Random pinning in a harmonic face-centred cubic lattice: the zero-point energy

Atoms of mass 1 on the infinite face-centred cubic lattice have one displacement x each. A site has 12 neighbours. A bond costs ½K(x_i − x_j)², with K = 1, and each site has a tether x². Independently, with probability 1/2, each tether has its stiffness multiplied by 9.
Bound the quantum ground-state energy per atom, e, with ħ = 1.

Bounds and ranges, including those in percent, are rounded outwards (lower ends down, upper ends up). Gaps and other percentages come from the printed bounds.

Let ξ = 1 or 9 be the factor on a tether's stiffness, so that ξ_k = ⟨ξᵏ⟩ = 5, 41, 365, 3281. With D the force-constant matrix in mass-weighted coordinates, e = ½ tr √D per atom. This is 1.852511 to 1.852512 if every ξ = 1, and 2.733655 to 2.733656 if every ξ = 9. It is jointly concave in the ξ's and, as a trace norm, jointly convex in their square roots. By Jensen's inequality, the uniform crystal with ξ = 5 gives e ≤ 2.337, and that with ξ = 4 = ⟨√ξ⟩² gives e ≥ 2.226. Raising one ξ lowers D^(−1/2), and with it the slope of e in any other, so e is also concave in the probability. Two pure domains thus give e ≥ 1/2 × 1.852511 + 1/2 × 2.733655 ≥ 2.293.

At most μ₀ = 1 mode per atom can have ω > 0. The moments μ_k = tr Dᵏ per atom are sums over closed walks on the atoms. Staying has the weight (12 + 2ξ)/m, and stepping along a bond −K/m. Using one tether j times brings a factor ξ_j:
μ₁ = 12 + 2ξ₁ = 22
μ₂ = 156 + 48ξ₁ + 4ξ₂ = 560
μ₃ = 2112 + 936ξ₁ + 144ξ₂ + 8ξ₃ = 15616
μ₄ = 29340 + 16896ξ₁ + 3648ξ₂ + 96ξ₁² + 384ξ₃ + 16ξ₄ = 458444

Now 2e sums ω over the modes, and μ_k sums ω²ᵏ. By Hölder's inequality, e ≤ ½√(μ₀μ₁) ≤ 2.3453 and e ≥ ½√(μ₁³/μ₂) ≥ 2.1802. Polynomials that are nonnegative for ω ≥ 0 and have no odd power beyond ω, summed over the modes, do better:
(ω − 4)²(ω − 5)²(ω² + 18ω + 101) = ω⁶ − 102ω⁴ + 6141ω² − 29160ω + 40400 ≥ 0, so 58320e ≤ 40400μ₀ + 6141μ₁ − 102μ₂ + μ₃, or e ≤ 2.2977.
ω(ω − 4)²(ω − 6)²(31ω³ + 620ω² + 4444ω + 12000) = 31ω⁸ − 3368ω⁶ + 137968ω⁴ − 3200256ω² + 6912000ω ≥ 0, so 13824000e ≥ 3200256μ₁ − 137968μ₂ + 3368μ₃ − 31μ₄, or e ≥ 2.2805.

Such polynomials with n double roots need the moments up to μ_2n, and the best roots are Gauss nodes. The moments are exact, from an expansion in the fluctuations of ξ with the listed number of terms.
n | μ_2n/μ_(2n−1) | terms | e ≥ | e ≤ | gap/upper bound | seconds from n − 1 to n
2 | 29.4 | 80 | 2.2882 | 2.2960 | 0.34% | 0.005
3 | 30.7 | 412 | 2.29333 | 2.29476 | 0.062% | 0.01
4 | 31.2 | 2084 | 2.294467 | 2.294613 | 0.0064% | 0.03
5 | 31.4 | 10228 | 2.294571 | 2.294602 | 0.0014% | 0.2
6 | 31.6 | 49476 | 2.294595 | 2.294600 | 0.00022% | 0.5
In all, 2.294595 ≤ e ≤ 2.294600.

The random mixture lies 0.065% to 0.067% above two pure domains. At other probabilities, with n = 7:
probability | μ₁ | μ₂ | e ≥ | e ≤ | excess over domains
0.1 | 15.6 | 278.4 | 1.941227 | 1.941239 | 0.030% to 0.032%
0.25 | 18 | 384 | 2.074010 | 2.074015 | 0.058% to 0.059%
0.75 | 26 | 736 | 2.514442 | 2.514443 | 0.042% to 0.043%
0.9 | 28.4 | 841.6 | 2.646039 | 2.646040 | 0.018% to 0.019%